Proving the ground-state spin of a seven-site cluster with 11 bonds as a hopping varies

The seven sites have one orbital each, and the 11 bonds are 1–2–…–7, 1–4, 1–5, 2–5, 3–5 and 5–7. The Hamiltonian is H = −t Σ hᵢⱼ + Σ εᵢnᵢ + U Σ nᵢ↑nᵢ↓, where hᵢⱼ = Σσ (c†ᵢσ cⱼσ + h.c.) hops along a bond. Here t = −1 and U = 8, so energies are in units of |t|. The site energy εᵢ is −3 on sites 6 and 7, and 0 elsewhere.

Let H(λ) be this Hamiltonian with the hopping on 1–5, 2–5, 3–5 and 4–5 multiplied by λ. E(S) is the finite model's lowest energy with seven electrons and total spin S. Which spin is lowest at each point of 1.2 ≤ λ ≤ 2.4?

Lower bounds are rounded down, intervals where the spin is proved are rounded inwards, and those that contain a crossing outwards. Percentages come from the printed intervals.

Values on a grid prove nothing in between, but each E is a minimum of functions linear in λ, and so is concave. It therefore lies above the chord through any two lower bounds, between their points, and below the straight line ⟨H(λ)⟩ of any one trial state, whose slope is that state's hopping energy on the scaled bonds per unit λ. The lower bounds below come from verified Cholesky factorizations (the numbers of multiplets are 784 for S = 1/2 and 392 for S = 3/2; 1.5 s in all), and the lines from the lowest state at each point, rounded upwards.

λ | E(1/2) ≥ | line above E(1/2) | E(3/2) ≥ | line above E(3/2) | other spins ≥
1.2 | −8.9195 | −6.7813 − 1.7816λ | −8.6692 | −5.6188 − 2.5419λ | −8.1951
1.6 | −9.7886 | −5.5842 − 2.6277λ | −9.7621 | −5.1163 − 2.9035λ | −9.2602
1.7 | −10.0555 | −5.448 − 2.7102λ | −10.0562 | −4.9941 − 2.9776λ | −9.5521
1.8 | −10.3305 | −5.3136 − 2.787λ | −10.3574 | −4.8743 − 3.0461λ | −9.8522
2.4 | −12.1187 | −4.5641 − 3.1477λ | −12.2871 | −4.2199 − 3.3612λ | −11.7863

The lines above E(3/2) from λ = 1.8 and 2.4 meet at λ ≈ 2.0768, at a height of −11.2004. The nearest rival chord, under E(1/2), is at −11.1555 there and clears both ends too, so S = 3/2 on that whole interval. Between λ = 1.6 and 1.7, the chord under E(3/2) minus the line −5.5842 − 2.6277λ above E(1/2) goes from 0.02642 to −0.00491, which gives S = 1/2 from 1.6 up to 1.684. Between λ = 1.8 and 1.7, the chord under E(1/2) minus the line −4.8743 − 3.0461λ above E(3/2) goes from 0.02678 to −0.00283, which gives S = 3/2 from 1.8 down to 1.710. The points were chosen one at a time, each near the middle of a long stretch that was still open. Using every interval's chords and the lines from its two ends, they decide this much:

point added | proved | share of the range left open
1.2 and 2.4 | S = 1/2 on (1.2, 1.4); S = 3/2 on (2.16, 2.4) | 63%
1.8 | S = 1/2 on (1.2, 1.44); S = 3/2 on (1.77, 2.4) | 28%
1.6 | S = 1/2 on (1.2, 1.675); S = 3/2 on (1.721, 2.4) | 3.8%
1.7 | S = 1/2 on (1.2, 1.6962); S = 3/2 on (1.6984, 2.4) | 0.18%

The doublet and the quartet cross somewhere in 1.6962 ≤ λ ≤ 1.6984. At λ = 1.7 their lines' slopes are −2.7102 and −2.9776, so raising λ favours the quartet.